Raising a lower bound with T1 and T2 operators, a few at a time: 8 electrons in 6 orbitals of the molecule C[Se]O with its Se–O bond stretched to 2.90 Å, with one electron added

The molecule CH₄OSe (SMILES C[Se]O), with its Se–O bond stretched from 1.81 to 2.90 Å. Bond lengths in Å: C–Se 1.95. We keep 8 electrons in 6 atom-centred combinations of RHF/def2-SVP orbitals, and freeze the other 44. They are 1 = p(Se→O), 2 = p(O→Se), 3 = s(Se), 4 = sp(C→Se), 5 = sp(Se→C), 6 = p(Se).

Let a_p and b_p remove an up and a down electron from orbital p, and E_pq = a_p†a_q + b_p†b_q. Then H = Σ h_pq E_pq + ½ Σ (pq|rs) (E_pq E_rs − δ_qr E_ps) is defined by these rounded integrals, with h_pq = h_qp and (pq|rs) = (qp|rs) = (rs|pq). Any others are set to zero. That can drop small repulsion integrals, apart from their mean field, which we add to h. With that and the rounding, this H is only a model of the active space. Energies are in millihartree.
h11 = −2761, h22 = −1972, h33 = −3216, h44 = −2412, h55 = −2942, h66 = −2761, h12 = −30, h13 = −84, h14 = −3, h15 = −29, h16 = −1, h23 = −11, h25 = −2, h26 = −2, h34 = −91, h35 = −236, h45 = −348
(11|11) = 428, (11|22) = 223, (11|33) = 422, (11|44) = 277, (11|55) = 401, (11|66) = 378, (22|22) = 755, (22|33) = 187, (22|44) = 157, (22|55) = 187, (22|66) = 184, (33|33) = 515, (33|44) = 257, (33|55) = 424, (33|66) = 430, (44|44) = 726, (44|55) = 378, (44|66) = 279, (55|55) = 514, (55|66) = 408, (66|66) = 432
(12|12) = 4, (13|13) = 83, (15|15) = 33, (16|16) = 25, (34|34) = 4, (35|35) = 62, (36|36) = 89, (45|45) = 16, (46|46) = 2, (56|56) = 36
(11|13) = 21, (11|15) = 6, (11|34) = 3, (11|35) = 18, (11|45) = 7, (22|12) = −11, (22|13) = 38, (22|14) = 2, (22|15) = 9, (22|23) = −9, (22|24) = 2, (22|34) = 2, (33|12) = −6, (33|13) = −9, (33|14) = 2, (33|15) = −8, (33|34) = 13, (33|35) = −25, (33|45) = −3, (44|12) = −3, (44|13) = −5, (44|14) = −4, (44|15) = 2, (44|24) = −2, (44|34) = −31, (44|35) = 58, (44|45) = 18, (55|12) = −4, (55|13) = 2, (55|15) = 4, (55|25) = −2, (55|35) = 56, (55|45) = 31, (66|12) = −3, (66|13) = 3, (66|34) = 3, (66|35) = 22, (66|45) = 9
(12|13) = 7, (12|15) = 2, (13|15) = 20, (13|23) = −4, (13|35) = −6, (13|45) = −2, (14|35) = −2, (15|35) = 2, (16|36) = 4, (34|35) = −10, (35|45) = 17, (36|46) = 2, (36|56) = 24, (46|56) = 2

Here we add one electron, and keep the same orbitals and geometry.

E₀ is the lowest energy of this finite-basis H for 9 electrons with total spin 1/2. ⟨H⟩ is linear in the moments γ_pq = ⟨E_pq⟩ and Γ(pq|rs) = ⟨E_pq E_rs⟩ − δ_qr γ_ps, the spin-free one- and two-electron reduced density matrices (RDMs). As H is real, we can take the state to be real, with γ_pq = γ_qp and Γ(pq|rs) = Γ(rs|pq) = Γ(qp|sr). Minimizing ⟨H⟩ over all values of the moments that meet a chosen set of necessary conditions is a semidefinite program, and gives a lower bound (the variational 2-RDM method, or bootstrap).

Our operators are the excitations E_pq, the triplet excitations M_pq = √6 b_p†a_q, the singlet pairs S_pq = b_q a_p + b_p a_q, the triplet pairs T_pq = √6 a_q a_p, the hole pairs S† and T†, and c_p = √2 a_p and c†. The square roots only clear fractions. Averaging a state over all directions of its spin leaves γ and Γ unchanged, so we always do so, for trial states too. Then γ and Γ determine the averages of our operators' products, through ⟨a_p†a_q⟩ = γ_pq/2, ⟨a_p†b_r†b_s a_q⟩ = [2Γ(pq|rs) + Γ(ps|rq)]/6 and ⟨a_p†a_r†a_s a_q⟩ = [Γ(pq|rs) − Γ(ps|rq)]/6, and the same with a and b exchanged.

The N-representability conditions that we impose are:
- Sum rules, two for the number of electrons and one for the total spin: Σ γ_pp = 9, Σ_r Γ(pq|rr) = 8γ_pq and Σ Γ(pq|qp) = −24.
- The square O†O has ⟨O†O⟩ ≥ 0 for every real combination O of the operators in a chosen basis, so that their moment matrix ⟨A†B⟩ is positive semidefinite. It has a block for each type of operator, and the constant 1 counts as type E. Complete blocks give the P (S, T), Q (S†, T†) and G (E, M) conditions.

For a cubic operator O, the three-body terms cancel in the anticommutator {O†, O} = O†O + OO†, which we take as its square. So ⟨{O†, O}⟩ ≥ 0 is one more condition on the same moments (Erdahl). Cubic operators in the basis get blocks of their own, with entries ⟨{A†, B}⟩. The blocks Ec and Ma hold the products E_pq c_r (spin 1/2) and M_pq a_r (spin 3/2), and if complete they give the T2 condition. Sc and Ta hold S_pq c_r (spin 1/2) and T_pq a_r (spin 3/2), and give T1. Not all are independent, as S_pq c_r + S_qr c_p + S_rp c_q = 0. As in the T2′ condition, block Ec can also take linear operators L′ and L″, through ⟨(O + L′)†(O + L′) + (O + L″)(O + L″)†⟩ ≥ 0.

This H is small enough to diagonalize, so we do that first. To make a trial state, we take the main kets of the exact lowest state, and optimize and round their amplitudes. This trial state, which we don't normalize, gives an upper bound. In its kets, pq creates the singlet pair a_p†b_q† + a_q†b_p†, pp creates a_p†b_p†, and a lone p creates a_p†.
ψ = 500|11 33 45 66 2⟩ + 482|11 33 44 66 2⟩ − 364|22 33 45 66 1⟩ + 334|11 33 55 66 2⟩ − 311|22 33 44 66 1⟩ − 264|22 33 55 66 1⟩ − 34|14 33 55 66 2⟩ − 30|11 22 45 66 3⟩ − 27|11 44 55 66 2⟩ + 27|15 33 44 66 2⟩ − 24|11 22 44 66 3⟩ − 24|11 22 55 66 3⟩ − 22|11 34 55 66 2⟩ + 20|22 33 55 66 4⟩ + 18|11 22 33 66 4⟩ + 18|22 44 55 66 1⟩ − 17|11 33 44 55 2⟩ − 17|15 22 33 66 4⟩ − 16|22 33 44 66 5⟩ − 15|33 44 55 66 2⟩ + 14|22 34 55 66 1⟩ + 12|11 22 33 66 5⟩ + 11|22 33 44 55 1⟩ − 10|15 22 44 66 3⟩ − 9|11 35 44 66 2⟩ − 5|13 22 55 66 4⟩ − 4|11 22 33 44 6⟩ − 4|11 22 33 45 6⟩ + 4|11 22 44 66 5⟩ − 4|11 22 55 66 4⟩ − 4|13 22 44 66 5⟩ − 3|11 22 33 55 6⟩ − 2|12 33 55 66 4⟩
Its energy is U ≈ −13553.260, and its correlation energy, counted from the determinant of its most occupied natural orbitals, is 16.5. The orbitals hold 1.67, 1.33, 1.99, 1.12, 0.89 and 2.00 electrons. By the gap we mean U minus the lower bound, and by a gain or loss a rise or fall of the lower bound. We also use E₀ to judge our progress and decide when to stop.

We start with every linear and quadratic operator in the basis. The bound is then −13553.968.

At each step we look for single operators or small groups that would rule out the current minimizer, and shortlist them, mainly by cheap estimates that use ψ. We try each candidate by solving again, and keep the one that raises the bound most per operator. Those that we show or work through are picked afterwards: the winner, and a sample that favours large gains and violations. Choices are made before rounding, and ties or very near ties are broken arbitrarily. Gains, losses and computed bounds follow from the rounded gaps, so a very small gain or loss shows as zero. Moments, matrix entries, weights and other diagnostics are each rounded from unrounded values, so they can disagree in the last digits, or show as zero when small. Numbers are computed in floating point unless they are called proved. Proved bounds are rounded outwards, and the windows between them come from the printed numbers, as do percentages. By the minimizer we mean the optimal moments, taken near their analytic centre if they aren't unique.

The dual solution is a certificate: it writes ⟨H⟩ as the bound plus nonnegative terms, such as weighted squares. A term's slack is its value in ψ, so the slacks add up to the gap and show where the bound, or ψ, falls short. In a tight certificate, an operator's square can therefore have a large weight only if the operator nearly annihilates ψ. A certificate's split into squares isn't unique, so squares that we quote in different places can come from different splits. If a square averages to −v at the minimizer, forcing it up to zero should raise the bound by about kv²/2, where k is its stiffness. A new operator often gains more than that, since it allows other squares too. One extra solve gives the stiffness of every square: 1/k = gᵀ(∇²Φ)⁻¹g, where g is the gradient of that average with respect to the independent moments, and Φ = −μ Σ log det is the interior-point solver's barrier, summed over the blocks and scalar inequalities, at the central path's point with μ = gap/200.

Step 1. The gap is 0.708. We try 12 candidates, and show 4.
(a) The minimizer has Γ(15|51) = −0.757 (−0.742 in ψ; coefficient 33 in ⟨H⟩, counting every term with this moment). For A = M54a5, B = M11a4, C = M51a5 and D = M21a5,
⟨{A†, A}⟩ = 3γ55 − Γ(44|55) − 2Γ(45|54) − 3Γ(55|55) = 0.0062
⟨{A†, B}⟩ = Γ(11|55) + 2Γ(15|51) = −0.061, ⟨{B†, B}⟩ = 3γ11 − 3Γ(11|11) − Γ(11|44) − 2Γ(14|41) = 0.94
⟨{A†, C}⟩ = −Γ(14|55) − 2Γ(15|54) = −0.088, ⟨{B†, C}⟩ = −Γ(14|55) − 2Γ(15|54) = −0.09, ⟨{C†, C}⟩ = 3γ55 − Γ(11|55) − 2Γ(15|51) − 3Γ(55|55) = 1.84
⟨{A†, D}⟩ = −Γ(12|54) − 2Γ(14|52) = 0.017, ⟨{B†, D}⟩ = −2Γ(12|54) − Γ(14|52) = −0.63, ⟨{C†, D}⟩ = 3γ25 − 2Γ(11|25) − Γ(12|51) − 3Γ(25|55) = −0.02, ⟨{D†, D}⟩ = 3γ22 − 2Γ(11|22) + Γ(11|55) − Γ(12|21) − Γ(15|51) − 2Γ(22|55) − Γ(25|52) = 1.43
So O = A + 0.1B + 0.05C + 0.03D has ⟨{O†, O}⟩ = −0.0032, against 0.0045 in ψ.
Adding M11a4, M21a5, M51a5 and M54a5 would give the enlarged matrix the lowest eigenvalue −0.0033, whose eigenvector's square has stiffness 16000, which suggests a gain of 0.087. They gain 0.077.
(b) The minimizer has Γ(15|51) = −0.757 (−0.742 in ψ; coefficient 33 in ⟨H⟩). For A = M54a5, B = M11a4 and C = M51a5,
⟨{A†, A}⟩ = 3γ55 − Γ(44|55) − 2Γ(45|54) − 3Γ(55|55) = 0.0062
⟨{A†, B}⟩ = Γ(11|55) + 2Γ(15|51) = −0.061, ⟨{B†, B}⟩ = 3γ11 − 3Γ(11|11) − Γ(11|44) − 2Γ(14|41) = 0.94
⟨{A†, C}⟩ = −Γ(14|55) − 2Γ(15|54) = −0.088, ⟨{B†, C}⟩ = −Γ(14|55) − 2Γ(15|54) = −0.09, ⟨{C†, C}⟩ = 3γ55 − Γ(11|55) − 2Γ(15|51) − 3Γ(55|55) = 1.84
So O = A + 0.07B + 0.05C has ⟨{O†, O}⟩ = −0.0026, against 0.0030 in ψ.
Adding M11a4, M51a5 and M54a5 would give eigenvalue −0.0026 and stiffness 18000, so we expect 0.061. They gain 0.047, though none of them helps alone.
Gains from other candidates: E14c5, E15c4, E24c5 and E25c4 → 0.006; M11a5, M43a4, M44a5 and M51a4 → 0.033.
We keep M11a4, M21a5, M51a5 and M54a5. To see why M54a5 and M51a5 go together, note that M54a5|15 33 44 66 2⟩ = −M51a5|11 33 45 66 2⟩. These kets have amplitudes 27 and 500 in ψ, so they cancel in M54a5 + 0.054 M51a5. Its square averages to 0.0023 in ψ, against 0.0065 for M54a5 alone. The new certificate has M51a5 in the square of M54a5 + 0.08 M11a4 + 0.05 M51a5 + …, with weight 48.

Step 2. The gap is 0.631. We try 31 candidates, and show 11.
Slack in each block or other part of the certificate, leaving out any that rounds to zero: E 0.17, M 0.14, S 0.02, S† 0.06, T† 0.11, Ma 0.13.
Terms with most slack, taking at most one from each block: the square of M54a5 + 0.08 M11a4 + 0.05 M51a5 + … with weight 48 has 0.13; the square of E35 + 0.96 E44 − 0.47 E22 − 0.82 + … with weight 63 has 0.11.
The minimizer has Γ(15|51) = −0.754 (−0.742 in ψ; coefficient 33 in ⟨H⟩). For A = M54a5, B = M11a4, C = M51a5 and D = M43a4,
⟨{A†, A}⟩ = 3γ55 − Γ(44|55) − 2Γ(45|54) − 3Γ(55|55) = 0.00835
⟨{A†, B}⟩ = Γ(11|55) + 2Γ(15|51) = −0.0525, ⟨{B†, B}⟩ = 3γ11 − 3Γ(11|11) − Γ(11|44) − 2Γ(14|41) = 0.946
⟨{A†, C}⟩ = −Γ(14|55) − 2Γ(15|54) = −0.0895, ⟨{B†, C}⟩ = −Γ(14|55) − 2Γ(15|54) = −0.089, ⟨{C†, C}⟩ = 3γ55 − Γ(11|55) − 2Γ(15|51) − 3Γ(55|55) = 1.837
⟨{A†, D}⟩ = Γ(34|55) + 2Γ(35|54) = −0.0379, ⟨{B†, D}⟩ = −Γ(11|34) − 2Γ(13|41) = −0.009, ⟨{C†, D}⟩ = 0, ⟨{D†, D}⟩ = 3γ44 − Γ(33|44) − 2Γ(34|43) − 3Γ(44|44) = 1.79
So O = A + 0.06B + 0.05C + 0.02D has ⟨{O†, O}⟩ = −0.00026, against 0.0017 in ψ.
Adding M43a4 would give eigenvalue −0.00083 and stiffness 150000, so we expect 0.052. It gains 0.039.
Gains from other candidates: M12a5 → 0.037; M14a5 → 0.009; M14a5, M42a4 and M44a5 → 0.052; M21a4 → 0.007; M24a5 → 0.002; M42a5 → 0.002; M43a5 → 0.034; M44a5 → 0.018; M53a4 → 0.035; M53a5 → 0.038.
We keep M43a4, which takes two electrons from s(Se) and sp(C→Se) and puts one into sp(C→Se).

Step 3. The gap is 0.592. We try 31 candidates, and show 9.
The minimizer has Γ(14|41) = −0.906 (−0.923 in ψ; coefficient 0 in ⟨H⟩). For A = M14a5, B = M54a5, C = M11a4 and D = M21a5,
⟨{A†, A}⟩ = 3γ11 − 2Γ(11|44) − 2Γ(11|55) − Γ(14|41) − Γ(15|51) + Γ(44|55) − Γ(45|54) = 0.00358
⟨{A†, B}⟩ = 3γ15 − Γ(14|45) − 2Γ(15|44) − 3Γ(15|55) = 0.003572, ⟨{B†, B}⟩ = 3γ55 − Γ(44|55) − 2Γ(45|54) − 3Γ(55|55) = 0.00885
⟨{A†, C}⟩ = 3Γ(11|15) + Γ(14|45) − Γ(15|44) = −0.00443, ⟨{B†, C}⟩ = Γ(11|55) + 2Γ(15|51) = −0.0519, ⟨{C†, C}⟩ = 3γ11 − 3Γ(11|11) − Γ(11|44) − 2Γ(14|41) = 0.946
⟨{A†, D}⟩ = −3Γ(12|14) = 0.0344, ⟨{B†, D}⟩ = −Γ(12|54) − 2Γ(14|52) = 0.0157, ⟨{C†, D}⟩ = −2Γ(12|54) − Γ(14|52) = −0.636, ⟨{D†, D}⟩ = 3γ22 − 2Γ(11|22) + Γ(11|55) − Γ(12|21) − Γ(15|51) − 2Γ(22|55) − Γ(25|52) = 1.434
So O = A − 0.7B − 0.06C − 0.04D has ⟨{O†, O}⟩ = −0.00014, against 0.0050 in ψ.
Adding M14a5 would give eigenvalue −0.00092 and stiffness 11000, so we expect 0.005. It gains 0.010.
Other candidates:
add | lowest eigenvector of the enlarged matrix | eigenvalue −v | eigenvector's square in ψ | k | kv²/2 | gain
M12a4 | M54a5 + 0.06 M11a4 + 0.05 M51a5 − 0.018 M12a4 + … | −0.00027 | 0.0023 | 390000 | 0.014 | 0.015
M12a5 | M54a5 + 0.1 M11a4 + 0.05 M51a5 − 0.03 M12a5 + … | −0.0010 | 0.0027 | 67000 | 0.034 | 0.041
M14a5, M23a4, M23a5 | 0.7 M14a5 − 0.7 M54a5 − 0.1 M23a4 + 0.1 M23a5 + … | −0.0015 | 0.0018 | 7200 | 0.008 | 0.012
M21a4 | M54a5 + 0.06 M11a4 + 0.05 M51a5 − 0.014 M21a4 + … | −0.00018 | 0.0023 | 410000 | 0.007 | 0.009
M41a5, M44a5 | 0.8 M54a5 − 0.6 M44a5 + 0.08 M11a4 − 0.07 M41a5 + … | −0.0013 | 0.0030 | 15000 | 0.013 | 0.030
M43a5 | M54a5 + 0.08 M11a4 − 0.07 M43a5 + 0.06 M43a4 + … | −0.000087 | 0.0020 | 650000 | 0.002 | 0.005
M52a5 | M54a5 + 0.08 M11a4 + 0.05 M51a5 + 0.012 M52a5 + … | −0.00029 | 0.0021 | 210000 | 0.009 | 0.012
M53a4 | M54a5 + 0.1 M43a4 + 0.1 M53a4 + 0.07 M11a4 + … | −0.00018 | 0.0019 | 330000 | 0.005 | 0.008
We keep M12a5, which takes two electrons from p(O→Se) and sp(Se→C) and puts one into p(Se→O). The new certificate has M12a5 in the square of M54a5 + 0.09 M11a4 + 0.05 M51a5 − 0.02 M12a5 + …, with weight 60.

Step 4. The gap is 0.551. We try 27 candidates, and show 8.
The minimizer has Γ(14|41) = −0.907 (−0.923 in ψ; coefficient 0 in ⟨H⟩). For A = M14a5, B = M54a5, C = M11a5 and D = M11a4,
⟨{A†, A}⟩ = 3γ11 − 2Γ(11|44) − 2Γ(11|55) − Γ(14|41) − Γ(15|51) + Γ(44|55) − Γ(45|54) = 0.00372
⟨{A†, B}⟩ = 3γ15 − Γ(14|45) − 2Γ(15|44) − 3Γ(15|55) = 0.00372, ⟨{B†, B}⟩ = 3γ55 − Γ(44|55) − 2Γ(45|54) − 3Γ(55|55) = 0.00890
⟨{A†, C}⟩ = −3Γ(11|14) + Γ(14|55) − Γ(15|54) = −0.0435, ⟨{B†, C}⟩ = −Γ(11|45) − 2Γ(14|51) = 0.0078, ⟨{C†, C}⟩ = 3γ11 − 3Γ(11|11) − Γ(11|55) − 2Γ(15|51) = 1.06
⟨{A†, D}⟩ = 3Γ(11|15) + Γ(14|45) − Γ(15|44) = −0.0045, ⟨{B†, D}⟩ = Γ(11|55) + 2Γ(15|51) = −0.0505, ⟨{C†, D}⟩ = −Γ(11|45) − 2Γ(14|51) = 0.01, ⟨{D†, D}⟩ = 3γ11 − 3Γ(11|11) − Γ(11|44) − 2Γ(14|41) = 0.95
So O = A − 0.6B + 0.05C − 0.03D has ⟨{O†, O}⟩ = −0.00043, against 0.0031 in ψ.
Adding M11a5 and M14a5 would give eigenvalue −0.0011 and stiffness 7300, so we expect 0.004. They gain 0.008, and separately they gain 0.001 and 0.005.
Other candidates:
add | eigenvector | −v | in ψ | k | kv²/2 | gain
M14a5 | 0.8 M54a5 − 0.5 M14a5 + 0.07 M11a4 + 0.03 M21a5 + … | −0.00065 | 0.0022 | 10000 | 0.002 | 0.005
M21a4 | M54a5 + 0.1 M11a4 + 0.05 M51a5 + 0.01 M21a4 + … | −0.000062 | 0.0020 | 980000 | 0.002 | 0.003
M34a5 | 0.8 M54a5 − 0.6 M34a5 + 0.08 M11a4 + 0.05 M43a4 + … | −0.00038 | 0.0021 | 46000 | 0.003 | 0.007
M41a4 | M54a5 − 0.1 M41a4 + 0.09 M11a4 − 0.04 M51a5 + … | −0.000054 | 0.0021 | 600000 | 0.001 | 0.002
M41a5 | M54a5 + 0.09 M11a4 + 0.04 M51a5 − 0.024 M41a5 + … | −0.00035 | 0.0020 | 180000 | 0.011 | 0.015
M42a5 | M54a5 + 0.09 M11a4 + 0.06 M51a5 + 0.008 M42a5 + … | −0.000051 | 0.0020 | 540000 | 0.001 | 0.002
M51a4 | M54a5 + 0.09 M11a4 + 0.04 M51a5 + 0.023 M51a4 + … | −0.00039 | 0.0020 | 170000 | 0.013 | 0.016
We keep M51a4, which takes two electrons from p(Se→O) and sp(C→Se) and puts one into sp(Se→C).

Step 5. The gap is 0.535. We try 37 candidates, and show 6.
Gains from some candidates: M14a5, M23a4 and M23a5 → 0.006; M14a5 and M24a5 → 0.007; M14a5, M24a5 and M41a5 → 0.012; M21a4 → 0.004; M34a5 → 0.005; M52a4 → 0.001.
A larger group can help where its members can't. So when progress is slow, we may also add many of a block's operators at once, and repeatedly drop those that the certificate needs least. Of the groups along the way that are small enough for one step (never over 14) and keep over 15% of the gain that the pruning starts with, we take the one that gains most per operator. Blocks that are hardly violated or lack fewer than four operators are left out. A dash means that the operators added gain too little to be worth pruning, or that pruning left no such group. In blocks Ec, Ma and Sc the pruning starts from only 64 of the missing operators.
block | lowest eigenvalue if complete | missing operators | gain from all | group left by pruning | its gain | per operator
Ec | −0.0076 | 228 | 0.518 | – | – | –
Ma | −0.0033 | 83 | 0.249 | M11a3, M14a5, M21a4, M24a5, M31a3, M31a4, M31a5, M34a5, M41a3, M51a3 | 0.063 | 0.0063
Sc | −0.0064 | 90 | 0.221 | S11c5, S33c5, S44c3, S44c5, S55c1, S55c4, S66c5 | 0.168 | 0.024
We keep S11c5, S33c5, S44c3, S44c5, S55c1, S55c4 and S66c5.

Step 6. The gap is 0.367. We try 30 candidates, and show 7.
Terms with most slack: the square of M54a5 + 0.07 M11a4 + 0.05 M51a5 + … with weight 90 has 0.10; the square of T34† − 0.78 T45† − 0.54 T35† − 0.22 T12† + … with weight 35 has 0.043.
add | eigenvector | −v | in ψ | k | kv²/2 | gain
M21a4 | M54a5 + 0.08 M11a4 + 0.05 M51a5 + 0.009 M21a4 + … | −0.000051 | 0.0010 | 3000000 | 0.004 | 0.004
M31a4, M34a5 | 0.9 M54a5 − 0.5 M34a5 + 0.05 M11a4 + 0.04 M43a4 + … | −0.00020 | 0.0010 | 55000 | 0.001 | 0.003
M42a4 | M54a5 + 0.07 M11a4 + 0.05 M51a5 − 0.01 M42a4 + … | −0.00011 | 0.0011 | 370000 | 0.002 | 0.005
S14c5 | 0.8 S55c4 + 0.6 S44c5 + 0.06 S55c1 + 0.04 S14c5 + … | −0.00050 | 0.00037 | 57000 | 0.007 | 0.014
S15c4, S24c5, S55c2 | 0.8 S55c4 + 0.5 S44c5 − 0.08 S15c4 − 0.07 S24c5 + … | −0.00073 | 0.00048 | 15000 | 0.004 | 0.015
S45c1 | 0.8 S55c4 + 0.6 S44c5 + 0.06 S55c1 − 0.018 S45c1 + … | −0.00042 | 0.00039 | 74000 | 0.007 | 0.013
S45c2 | 0.9 S55c4 + 0.5 S44c5 + 0.05 S44c3 + 0.011 S45c2 + … | −0.00023 | 0.00050 | 150000 | 0.004 | 0.007
We keep S14c5, which takes three electrons from p(Se→O), sp(C→Se) and sp(Se→C).

Step 7. The gap is 0.353. We try 45 candidates, and show 9.
Slack by part: E 0.067, M 0.072, S 0.002, S† 0.049, T† 0.052, Ma 0.096, Sc 0.015.
add | eigenvector | −v | in ψ | k | kv²/2 | gain
M11a5, M14a5, M44a5 | 0.7 M44a5 + 0.5 M14a5 − 0.5 M54a5 + 0.05 M11a5 + … | −0.0012 | 0.0010 | 3200 | 0.002 | 0.006
M21a4 | M54a5 + 0.08 M11a4 + 0.04 M51a5 + 0.009 M21a4 + … | −0.000051 | 0.0010 | 3000000 | 0.004 | 0.005
M23a5, M33a5, M34a5 | 0.8 M54a5 − 0.6 M34a5 − 0.3 M33a5 + 0.06 M43a4 + … | −0.00025 | 0.0010 | 58000 | 0.002 | 0.004
M24a5, M44a5 | 0.8 M54a5 − 0.6 M44a5 + 0.2 M24a5 + 0.05 M51a4 + … | −0.00049 | 0.0012 | 5100 | 0.001 | 0.003
S12c5, S22c5 | 0.8 S55c4 + 0.5 S44c5 − 0.2 S12c5 + 0.1 S22c5 + … | −0.00071 | 0.00079 | 3700 | 0.001 | 0.003
S13c4 | 0.8 S55c4 + 0.6 S44c5 + 0.05 S55c1 + 0.011 S13c4 + … | −0.00022 | 0.00047 | 200000 | 0.005 | 0.008
S13c5 | 0.8 S55c4 + 0.5 S44c5 + 0.05 S55c1 + 0.014 S13c5 + … | −0.00028 | 0.00050 | 160000 | 0.006 | 0.010
S25c4, S44c2 | 0.8 S55c4 + 0.6 S44c5 − 0.1 S25c4 − 0.09 S14c5 + … | −0.00028 | 0.00053 | 4400 | <0.001 | 0.001
S35c1 | 0.8 S55c4 + 0.5 S44c5 + 0.05 S55c1 − 0.011 S35c1 + … | −0.00019 | 0.00031 | 500000 | 0.009 | 0.009
We keep S13c5, which takes three electrons from p(Se→O), s(Se) and sp(Se→C).

Step 8. The gap is 0.343. We try 50 candidates, and show 5.
Gains from some candidates: M14a5, M42a4 and M44a5 → 0.008; M21a4 → 0.004; S12c5, S22c5 and S25c3 → 0.006; S24c5, S25c4 and S44c2 → 0.001; S55c3 → 0.004.
We again add many operators at once and prune them. In blocks Ec, Ma and Sc the pruning starts from only 64 of the missing operators.
block | lowest eigenvalue if complete | missing operators | gain from all | group left by pruning | its gain | per operator
Ec | −0.0055 | 228 | 0.326 | – | – | –
Ma | −0.0024 | 83 | 0.156 | M11a3, M13a5, M14a5, M21a3, M21a4, M23a5, M24a5, M31a3, M31a4, M31a5, M33a4, M34a5, M41a3, M51a3 | 0.041 | 0.0029
Sc | −0.0047 | 81 | 0.029 | S25c1, S55c3 | 0.005 | 0.0025
We keep M21a4, which takes two electrons from p(Se→O) and sp(C→Se) and puts one into p(O→Se).

Step 9. The gap is 0.339. We try 37 candidates, and show 6.
add | eigenvector | −v | in ψ | k | kv²/2 | gain
M11a5 | M54a5 + 0.1 M11a4 + 0.06 M11a5 + 0.06 M21a5 + … | −0.00015 | 0.00077 | 250000 | 0.003 | 0.007
M14a5, M44a5 | 0.7 M44a5 − 0.5 M54a5 + 0.5 M14a5 − 0.09 M11a4 + … | −0.0012 | 0.0010 | 3100 | 0.002 | 0.006
S12c5, S22c5 | 0.8 S55c4 + 0.5 S44c5 − 0.2 S12c5 + 0.2 S22c5 + … | −0.0012 | 0.0011 | 2100 | 0.002 | 0.004
S12c5, S55c3 | 0.8 S55c4 + 0.6 S44c5 + 0.05 S55c3 + 0.05 S55c1 + … | −0.00019 | 0.00041 | 150000 | 0.003 | 0.007
S23c4 | 0.8 S55c4 + 0.5 S44c5 + 0.05 S44c3 − 0.008 S23c4 + … | −0.000077 | 0.00044 | 290000 | 0.001 | 0.002
S55c3 | 0.8 S55c4 + 0.6 S44c5 + 0.05 S55c3 + 0.05 S55c1 + … | −0.00010 | 0.00031 | 560000 | 0.003 | 0.004
We keep M11a5, which takes two electrons from p(Se→O) and sp(Se→C) and puts one into p(Se→O).

Step 10. The gap is 0.332. We try 43 candidates, and show 7.
add | eigenvector | −v | in ψ | k | kv²/2 | gain
M14a5, M24a5, M41a5 | 0.8 M14a5 + 0.5 M24a5 − 0.3 M54a5 − 0.1 M41a5 + … | −0.00044 | 0.00076 | 13000 | 0.001 | 0.001
M14a5, M34a5, M42a4, M44a5 | 0.7 M44a5 + 0.5 M14a5 − 0.4 M54a5 + 0.3 M34a5 + … | −0.0019 | 0.0012 | 2900 | 0.005 | 0.021
M14a5, M34a5, M44a5 | 0.7 M44a5 + 0.5 M14a5 − 0.4 M54a5 + 0.3 M34a5 + … | −0.0017 | 0.0011 | 2700 | 0.004 | 0.013
M14a5, M44a5 | 0.7 M44a5 + 0.5 M14a5 − 0.4 M54a5 + 0.07 M11a5 + … | −0.0015 | 0.0010 | 2800 | 0.003 | 0.006
S12c5 | 0.8 S55c4 + 0.5 S44c5 + 0.05 S44c3 − 0.013 S12c5 + … | −0.000090 | 0.00047 | 170000 | 0.001 | 0.002
S12c5, S22c5 | 0.8 S55c4 + 0.5 S44c5 − 0.2 S12c5 + 0.2 S22c5 + … | −0.0013 | 0.0011 | 2100 | 0.002 | 0.003
S55c3 | 0.8 S55c4 + 0.6 S44c5 + 0.05 S55c3 + 0.05 S55c1 + … | −0.000095 | 0.00032 | 560000 | 0.003 | 0.004
We keep M14a5, M34a5, M42a4 and M44a5.

Step 11. The gap is 0.311. We try 36 candidates, and show 8.
add | eigenvector | −v | in ψ | k | kv²/2 | gain
M31a4 | 0.7 M34a5 + 0.6 M44a5 + 0.4 M14a5 − 0.03 M31a4 + … | −0.00031 | 0.0010 | 55000 | 0.003 | 0.005
S12c5 | 0.8 S55c4 + 0.6 S44c5 + 0.05 S44c3 − 0.01 S12c5 + … | −0.000059 | 0.00039 | 250000 | <0.001 | 0.001
S12c5, S22c5 | 0.8 S55c4 + 0.5 S44c5 − 0.2 S12c5 + 0.1 S22c5 + … | −0.00073 | 0.00080 | 3100 | 0.001 | 0.002
S14c3 | 0.8 S55c4 + 0.6 S44c5 + 0.05 S44c3 + 0.006 S14c3 + … | −0.000045 | 0.00029 | 1400000 | 0.001 | 0.002
S15c4, S55c3 | 0.8 S55c4 + 0.5 S44c5 + 0.1 S14c5 − 0.1 S15c4 + … | −0.00030 | 0.00031 | 140000 | 0.006 | 0.011
S23c5 | 0.8 S55c4 + 0.6 S44c5 + 0.05 S44c3 − 0.009 S23c5 + … | −0.00010 | 0.00042 | 240000 | 0.001 | 0.002
S45c1 | 0.8 S55c4 + 0.5 S44c5 + 0.2 S14c5 + 0.1 S45c1 + … | −0.00018 | 0.00034 | 160000 | 0.003 | 0.005
S55c3 | 0.8 S55c4 + 0.6 S44c5 + 0.06 S55c3 + 0.05 S55c1 + … | −0.00014 | 0.00028 | 550000 | 0.005 | 0.006
We keep S55c3, which takes three electrons from s(Se) and sp(Se→C). The new certificate has S55c3 in the square of S55c4 + 0.74 S44c5 + 0.06 S55c3 + 0.06 S55c1 + …, with weight 38, and its cross terms with S55c3 supply 1.2 of the coefficient 4 of Γ(13|55) in ⟨H⟩.

Step 12. The gap is 0.305. We try 37 candidates, and show 6.
add | eigenvector | −v | in ψ | k | kv²/2 | gain
M31a4 | 0.7 M34a5 + 0.6 M44a5 + 0.4 M14a5 − 0.03 M31a4 + … | −0.00031 | 0.0010 | 60000 | 0.003 | 0.006
M32a4 | 0.7 M34a5 + 0.5 M44a5 + 0.4 M14a5 + 0.03 M32a4 + … | −0.00030 | 0.0010 | 60000 | 0.003 | 0.006
S12c5, S22c5 | 0.8 S55c4 + 0.6 S44c5 − 0.2 S12c5 + 0.1 S22c5 + … | −0.00078 | 0.00079 | 2900 | 0.001 | 0.003
S12c5, S22c5, S45c1 | 0.8 S55c4 + 0.5 S44c5 − 0.2 S12c5 + 0.2 S14c5 + … | −0.00090 | 0.00079 | 3000 | 0.001 | 0.008
S44c2 | 0.8 S55c4 + 0.6 S44c5 + 0.05 S55c3 + 0.006 S44c2 + … | −0.000040 | 0.00027 | 660000 | 0.001 | 0.002
S45c1 | 0.8 S55c4 + 0.5 S44c5 + 0.2 S14c5 + 0.09 S45c1 + … | −0.00015 | 0.00029 | 170000 | 0.002 | 0.005
We keep M31a4, which takes two electrons from p(Se→O) and sp(C→Se) and puts one into s(Se).

Step 13. The gap is 0.299. We try 46 candidates, and show 9.
add | eigenvector | −v | in ψ | k | kv²/2 | gain
M22a5 | 0.7 M44a5 + 0.5 M34a5 + 0.3 M14a5 + 0.2 M22a5 + … | −0.00042 | 0.00079 | 28000 | 0.002 | 0.004
M24a5 | 0.7 M14a5 + 0.5 M24a5 − 0.4 M54a5 + 0.3 M44a5 + … | −0.00056 | 0.00061 | 10000 | 0.002 | 0.003
S12c4 | 0.8 S55c4 + 0.6 S44c5 + 0.05 S55c3 − 0.008 S12c4 + … | −0.000050 | 0.00031 | 310000 | <0.001 | 0.002
S15c4 | 0.8 S55c4 + 0.5 S44c5 + 0.1 S14c5 − 0.1 S15c4 + … | −0.00017 | 0.00031 | 130000 | 0.002 | 0.005
S24c5 | 0.8 S55c4 + 0.6 S44c5 + 0.05 S55c3 − 0.009 S24c5 + … | −0.000029 | 0.00026 | 800000 | <0.001 | 0.002
S35c2 | 0.8 S55c4 + 0.6 S44c5 + 0.06 S55c3 + 0.004 S35c2 + … | −0.000019 | 0.00028 | 1100000 | <0.001 | 0.001
S45c1 | 0.8 S55c4 + 0.5 S44c5 + 0.2 S14c5 + 0.1 S45c1 + … | −0.00016 | 0.00029 | 140000 | 0.002 | 0.005
S45c3 | 0.8 S55c4 + 0.6 S44c5 + 0.09 S55c3 − 0.08 S45c3 + … | −0.000054 | 0.00033 | 510000 | 0.001 | 0.002
S55c2 | 0.8 S55c4 + 0.6 S44c5 + 0.05 S55c1 + 0.008 S55c2 + … | −0.000043 | 0.00026 | 650000 | 0.001 | 0.002
We keep S15c4, which takes three electrons from p(Se→O), sp(C→Se) and sp(Se→C).

In tables, O combines the new operators, and perhaps some already in the basis, so that its square has a negative average at the minimizer.

Steps 14 and 15, showing only what we keep:
step | gap | add | O | ⟨{O†, O}⟩ | in ψ | gain
14 | 0.294 | M22a5 | (no short one found with round coefficients and a sizeable violation) | – | – | 0.005
15 | 0.289 | S45c3 | (no short one found with round coefficients and a sizeable violation) | – | – | 0.005

At steps 1 and 6 we also tried adding many operators at once and pruning them, but got no better small group. With 27 operators added, the bound is −13553.544 and the gap is 0.284. We stop here, after trying one more step and undoing it, because its best candidate, M11a3, M13a5, M21a3, M23a5, M24a5, M31a3, M31a5, M33a4, M41a3, M41a4, M51a3, M53a4 and M53a5, found by adding many operators at once and pruning them, would gain 0.044, which is only 0.0034 per operator.

To judge what completing one block would gain, we can add up kv²/2 over the negative eigenvectors that it would have at the last minimizer:
block | lowest eigenvalue | Σ kv²/2 | gain
Ec | −0.0045 | 0.34 | 0.267
Ma | −0.0019 | 0.064 | 0.105
Sc | −0.0044 | 0.006 | 0.023
Ta | 0.0043 | 0 | 0.000
Completing every cubic block would leave a gap of 0.017.

To see which of the first 14 choices still matter, we take each out of the final basis in turn:
operators | gain when added | loss if removed now
M11a4, M21a5, M51a5, M54a5 | 0.077 | 0.197
M43a4 | 0.039 | 0.021
M12a5 | 0.041 | 0.007
M51a4 | 0.016 | 0.023
S11c5, S33c5, S44c3, S44c5, S55c1, S55c4, S66c5 | 0.168 | 0.213
S14c5 | 0.014 | 0.013
S13c5 | 0.010 | 0.014
M21a4 | 0.004 | 0.011
M11a5 | 0.007 | 0.009
M14a5, M34a5, M42a4, M44a5 | 0.021 | 0.042
S55c3 | 0.006 | 0.011
M31a4 | 0.006 | 0.008
S15c4 | 0.005 | 0.008
M22a5 | 0.005 | 0.007

Call an orbital full if it holds over 1.5 electrons in ψ, empty if under 0.5, and otherwise half-full. This is what the bound loses when a whole class of operators is taken out of the basis, leaving aside the constant and any linear operators:
block | takes electrons from | puts them into | operators | loss
Ma | full, half-full | full | 3 | 0.060
Ma | half-full, half-full | full | 3 | 0.030
Ma | full, half-full | half-full | 5 | 0.270
Ma | half-full, half-full | half-full | 4 | 0.323
Sc | full, full, half-full | – | 4 | 0.213
Sc | full, half-full, half-full | – | 6 | 0.213
Sc | half-full, half-full, half-full | – | 2 | 0.213

The sum-of-squares certificate for the conditions that we chose, rounded to rational numbers and verified in exact arithmetic, proves E₀ ≥ −13553.545. These are some of its main squares:
weight | operator | slack
110 | E44 − 0.88 E55 − 0.85 E45 + 0.68 E54 + … | 0.036
71 | S45† + 0.74 S44† + 0.55 S55† + 0.3 S33† + … | 0.001
42 | M35 + 0.36 M55 + 0.32 M11 + 0.31 M45 + … | 0.025
70 | M54a5 − 0.18 M34a5 − 0.16 M44a5 + 0.12 M11a4 + … | 0.065
39 | S55c4 + 0.71 S44c5 + 0.1 S55c3 − 0.09 S45c3 + … | 0.017
12 | M44a5 + 0.83 M34a5 + 0.53 M14a5 + 0.27 M11a5 + … | 0.022
The operator E44 − 1.1 E45 takes an electron from the antibonding combination of sp(C→Se) and sp(Se→C), φ4 − 1.1φ5 (where φ_p is orbital p), which holds only 0.03 electrons. So its square averages to only 0.083 in ψ, against 1.6 for E44 alone.
The operator S45† + 0.9 S55† puts an electron into the bonding combination of sp(C→Se) and sp(Se→C), φ4 + 0.9φ5, which already holds 1.97 electrons. So its square averages to only 0.032 in ψ, against 1.2 for S45† alone.
The operator M55 + 1.1 M45 puts an electron into the bonding combination of sp(Se→C) and sp(C→Se), φ5 + 1.1φ4, which already holds 1.97 electrons. So its square averages to only 0.11 in ψ, against 1.8 for M55 alone.

With the trial state, we have proved −13553.545 ≤ E₀ ≤ −13553.260, a window of 0.285, or 1.7% of ψ's correlation energy. Our earlier diagonalization gave E₀ ≈ −13553.275, so the lower bound is off by 0.270 and the upper by 0.015.